Can H₈⁷⁺ as a tetrahedron with a larger concentric inverted tetrahedron hold together at any size?

Nuclei 1–4 (charge 1) are 0.8a from the origin along (1,1,1), (1,−1,−1), (−1,1,−1) and (−1,−1,1); nuclei 5–8 (charge 1) are 1.2a from the origin along (−1,−1,−1), (−1,1,1), (1,−1,1) and (1,1,−1). They are held fixed. An electron in ℝ³, at distances r₁, …, r₈ from them, has H = −½Δ − 1/r₁ − … − 1/r₈ in atomic units. Does its ground energy E(a), plus the nuclear repulsion, ever fall below hydrogen's −0.5? If the charges are multiplied by t, below which t* does some size fall under the scaled atom's −0.5t²?

Bounds are rounded outwards (lower ones down, upper ones up), with coefficients of −1/a² rounded up and sizes after "up to" rounded down. The gap comes from the printed bounds.

The point group Td makes the sites within {1–4} and {5–8} equivalent. The repulsion is u/a with u = 12/1.2 + 6/1.31 + 6/1.96 + 4/2, which with exact distances is between 19.6 and 19.7. So H₈⁷⁺ can be bound only where B = a(−0.5 − E) exceeds u.

Large a. For any vector field F, ‖∇ψ + Fψ‖² ≥ 0 shows that E is above the least value of W = potential + ½div F − ½F². Take F radial, of size Z(1 − r²/(0.6a)²), within 0.6a of each nucleus Z, and zero elsewhere. There the other charges Z′, at distances xa, attract by at most Φ/a + Gr/a², with Φ = Σ Z′/x and G = Σ Z′/(x(x − 0.6)). So W ≥ −Z²/2 − Φ/a − Gr/a² + (Z²r²/2 − 2Zr)/(0.6a)². Minimizing over r leaves −Z²/2 − Φ/a − (2 + 0.36G/Z)²/(0.72a²). Outside, W is harmonic, and it jumps up on leaving a sphere, so it is no lower. With exact distances and Φ and G rounded up, E is above the least of these:
site 1: Φ = 3/1.2 + 3/1.31 + 1/2 ≈ 5.3 and G = 3/(1.2×0.6) + 3/(1.31×0.706) + 1/(2×1.4) ≈ 7.78, giving −0.5 − 5.3/a − 32.1/a²;
site 5: Φ = 3/1.2 + 3/1.96 + 1/2 ≈ 4.54 and G = 3/(1.2×0.6) + 3/(1.96×1.36) + 1/(2×1.4) ≈ 5.65, giving −0.5 − 4.54/a − 22.7/a².

Small a. E rises with a (Lieb–Simon) from the united atom's −32, so B ≤ u up to a = 19.6/31.5 ≥ 0.62. Birman–Schwinger floors carry that on. They keep 2 shells of Sturmians a site, and overstate the attraction by giving all later shells the next one's strength, 1/3:
E(0.62) ≥ −9.32 covers a ≤ 19.6/8.82, so up to 2.2.
E(2.2) ≥ −5.57 covers a ≤ 19.6/5.07, so up to 3.8.
From 3.8 on, the large-a formula gives B ≤ 13.8 ≤ 19.6. So no size of this H₈⁷⁺ is bound. With 1 shell the steps only get to 2. It takes 2 steps with 2 shells (20 ms) and 2 steps with 3 shells (30 ms).

Charges times t, at size a/t, have t² times the energy and t³ times the repulsion, so t* = sup B/u. (Below it the cluster beats one atom and bare nuclei, though it may still break up in other ways.) The floors below use 19 shells, or where starred Neumann bracketing with a sphere around each nucleus. Between rows E rises, and a²E lies above its chord, being a minimum of functions linear in a. That gives a ceiling on B throughout the stretch from the row before. The last column, from Gaussians, is uncertified.
a | E ≥ | B ≤ | B ≤, throughout | B ≈
0.4 | −12.31 | 4.73 | 4.93 | 4.72
0.8 | −7.525 | 5.62 | 5.62 | 5.62
1.2 | −5.462 | 5.96 | 5.96 | 5.95
1.6 | −4.304 | 6.09 | 6.09 | 6.09
2 | −3.561 | 6.13 | 6.13 | 6.12
2.4 | −3.043 | 6.11 | 6.13 | 6.10
3.2 | −2.370 | 5.99 | 6.11 | 5.98
4 | −1.955 | 5.82 | 5.99 | 5.81
4.8 | −1.679 | 5.66 | 5.82 | 5.64
6.4 | −1.357 | 5.49 | 5.67 | 5.41
8 | −1.189 | 5.52 | 5.55 | 5.33
9.6 | −1.089 | 5.66 | 5.66 | 5.31
12 | −1.001 | 6.02 | 6.02 | 5.30
16 | −0.9354 | 6.97 | 6.97 | 5.30
20 | −0.8355* | 6.71 | 6.99 | 5.30
Beyond 20, the large-a formula gives B ≤ 6.91. At a = 2 a Sturmian trial function has E ≤ −3.559, so B reaches 6.11. The ceiling 6.99 comes from 16 ≤ a ≤ 20, where B is really about 5.30, so most of the slack there is in the floors. So 6.11/19.7 ≤ t* ≤ 6.99/19.6, or t* is in [0.310, 0.357], a gap of 15% of the lower end.